Beyond T2 with three-electron density matrices: phosphine oxide (H₃PO) with P–H1 at 2.1 Å, (6e, 6o)

The model geometry is C3v, with these bond lengths in Å: P–O 1.49; each P–H 1.42. Angle: H1–P–H2 100°. From there P–H1 is set to 2.1 Å, the pieces moving rigidly. H is the Coulomb Hamiltonian of 6 electrons in the 6 natural orbitals of a ¹A′ CASSCF/cc-pVDZ solution, with 10 inner orbitals (8 a′, 2 a″) kept full. This finite model is defined by its integrals in double precision, and its lower bounds say nothing about the continuum.

Orbitals (Cs labels; main atomic weights):
1 (a′): σ(P–H2, P–H3); H2/H3 1s 41%, P 3s 32%
2 (a″): σ(P–H2, P–H3); H2/H3 1s 59%, P 3p 35%
3 (a′): σ(P–H1); H1 1s 54%, P 3p 29%
4 (a′): σ*(P–H1); H1 1s 45%, P 3p 28%
5 (a′): σ*(P–H2, P–H3); H2/H3 1s 47%, P 3p 24%
6 (a″): σ*(P–H2, P–H3); P 3p 44%, H2/H3 1s 39%, non-valence 12%

The determinant Φ with occupations |222000⟩ lies at −417.2357 hartree. E is H's lowest singlet eigenvalue, in millihartree (mEh) from there, and −E will be called the correlation energy. How much of the gap that the two-electron conditions leave do the four three-electron conditions close, and which of them matter?

Energy bounds are rounded outwards (lower ones down, upper ones up). The gaps and percentages that follow come from the printed numbers.

⟨H⟩ is linear in the one- and two-electron density matrices (the moments), so its minimum under conditions that every state obeys is a lower bound, here certified in interval arithmetic. The minimizing moments are called the optimum. With annihilators a, occupations n = a†a and their total N, ⟨B†B⟩ ≥ 0 for any linear combination B of monomials aa (D), a†a† (Q) or a†a (G). For aaa (T1) or a†aa (T2), the three-electron terms cancel in ⟨B†B + BB†⟩ ≥ 0. The moments are spin-invariant, and obey the sum rules ⟨X(N − 6)⟩ = ⟨XS_z⟩ = 0 for X = 1 or a†a.

Full CI (95 ¹A′ functions) gives a state Ψ with the leading weights |222000⟩ 0.922, |220200⟩ 0.056, |112011⟩ 0.0059, |202020⟩ 0.0030, |202002⟩ 0.0028, |022020⟩ 0.0021. Ψ proves E ≤ −67.9538 and is numerically exact, so a lower bound's gap to that is its own slack. With two-electron moments alone:
conditions | E ≥ | gap | gap over −E | seconds
DQG | −72.59 | 4.6362 | 6.8% | 0.2
DQG+T1 | −68.509 | 0.5552 | 0.82% | 0.3
DQG+T1+T2 | −67.9947 | 0.0409 | 0.060% | 1.1

T1 and T2 each ask only that a sum of two squares be positive. With three-electron moments as further unknowns, each square can be held positive alone: ⟨B†B⟩ ≥ 0 for B of type aaa (D3) and a†a†a† (Q3), which add up to T1, and a†aa (E3) and a†a†a (F3), which add up to T2. The sum rules, now also with X = a†a†aa, tie the 20 electron triples to the 15 pairs. The unknowns grow from 204 to 1,579, and the new conditions are matrices of these sizes, by spatial symmetry.
operators | a′ | a″
D3, Q3, spin 1/2 | 36 | 34
D3, Q3, spin 3/2 | 8 | 12
E3, F3, spin 1/2 | 112 | 104
E3, F3, spin 3/2 | 44 | 46

Each line below adds some of them to DQG+T1+T2. An eigenvalue is the least value of a condition's mean square over B with coefficients of norm 1, and the last column has those below −10⁻⁵ of the conditions left out, at the optimum found. That optimum is uncertified. Its three-electron moments do not enter ⟨H⟩ and need not be unique, so one violated inequality can sometimes be mended at no cost, even where the whole condition cannot.
added | E ≥ | gap over −E | share of the DQG+T1+T2 gap closed | seconds | eigenvalues
D3 and Q3 | −67.9945 | 0.060% | 0.5% | 6.9 | E3 −0.00067, F3 −0.00062
E3 | −67.9632 | 0.014% | 77% | 9.1 | Q3 −0.00009, F3 −0.00014
F3 | −67.9634 | 0.014% | 77% | 8.9 | D3 −0.00007, E3 −0.00010
E3 and F3 | −67.9552 | 0.0021% | 97% | 11 | –
all four | −67.9550 | 0.0018% | 97% | 13 | –

With D3 and Q3, the optimum violates E3, for example on orbitals 2 [σ(P–H2, P–H3)], 3 [σ(P–H1)], 4 [σ*(P–H1)] and 5, 6 [σ*(P–H2, P–H3)]. Take B₁ = a†₄↑a₃↑a₂↑, B₂ = a†₃↓a₄↓a₂↑, B₃ = a†₂↓a₅↓a₅↑ and B₄ = a†₂↓a₆↓a₆↑.
rounded mean of | Ψ | optimum
B₁†B₁ = n₂↑n₃↑(1−n₄↑) = n₂↑n₃↑ − n₂↑n₃↑n₄↑ | 0.92886 | 0.92879
B₂†B₂ = n₂↑(1−n₃↓)n₄↓ | 0.05700 | 0.05706
B₃†B₃ = (1−n₂↓)n₅↑n₅↓ | 0.00329 | 0.00327
B₄†B₄ = (1−n₂↓)n₆↑n₆↓ | 0.00313 | 0.00313
B₁†B₂ = n₂↑a†₃↑a†₃↓a₄↓a₄↑ | −0.22897 | −0.22908
B₁†B₃ = a†₂↑a†₃↑a₄↑a†₂↓a₅↓a₅↑ = a†₂↑a†₂↓a†₃↑a₅↓a₅↑a₄↑ | −0.00060 | −0.00044
B₁†B₄ = a†₂↑a†₃↑a₄↑a†₂↓a₆↓a₆↑ = a†₂↑a†₂↓a†₃↑a₆↓a₆↑a₄↑ | −0.00004 | −0.00008
B₂†B₃ = a†₂↑a†₄↓a₃↓a†₂↓a₅↓a₅↑ = a†₂↑a†₂↓a†₄↓a₅↓a₅↑a₃↓ | 0.00014 | −0.00010
B₂†B₄ = a†₂↑a†₄↓a₃↓a†₂↓a₆↓a₆↑ = a†₂↑a†₂↓a†₄↓a₆↓a₆↑a₃↓ | 0.00005 | 0.00035
B₃†B₄ = (1−n₂↓)a†₅↑a†₅↓a₆↓a₆↑ | 0.00311 | 0.00313
For B = B₁ + 4B₂ + 5B₃ − 5B₄, the last column gives ⟨B†B⟩ = 0.92879 + 16×0.05706 + 25×0.00327 + 25×0.00313 − 8×0.22908 − 10×0.00044 + 10×0.00008 − 40×0.00010 − 40×0.00035 − 50×0.00313 = −0.00899, against 0.01210 in Ψ. T2 lets this pass, because the optimum's ⟨BB†⟩ is about 49, which makes up for it. Imposing this 4×4 block alone gains next to nothing.

The optima can be compared with Ψ. In this selection, n with no arrow counts both spins, and S is an orbital's spin.
rounded mean of | Ψ | all four | DQG+T1+T2 | DQG
n₁ | 1.984 | 1.984 | 1.984 | 1.981
n₂ | 1.976 | 1.976 | 1.975 | 1.973
n₃ | 1.882 | 1.882 | 1.882 | 1.881
n₄ | 0.119 | 0.119 | 0.119 | 0.121
n₅ | 0.022 | 0.022 | 0.022 | 0.024
n₆ | 0.017 | 0.017 | 0.017 | 0.020
a†₄↑a†₄↓a₃↓a₃↑ | −0.231 | −0.231 | −0.231 | −0.233
a†₅↑a†₅↓a₂↓a₂↑ | −0.056 | −0.056 | −0.056 | −0.059
a†₆↑a†₆↓a₂↓a₂↑ | −0.055 | −0.055 | −0.055 | −0.061
S₁·S₂ | −0.006 | −0.006 | −0.006 | −0.003
S₅·S₆ | −0.005 | −0.005 | −0.005 | −0.003

So −67.9550 ≤ E ≤ −67.9538. The three-electron conditions divide the gap by about 0.0409/0.0012 = 34, for 12 times the run time.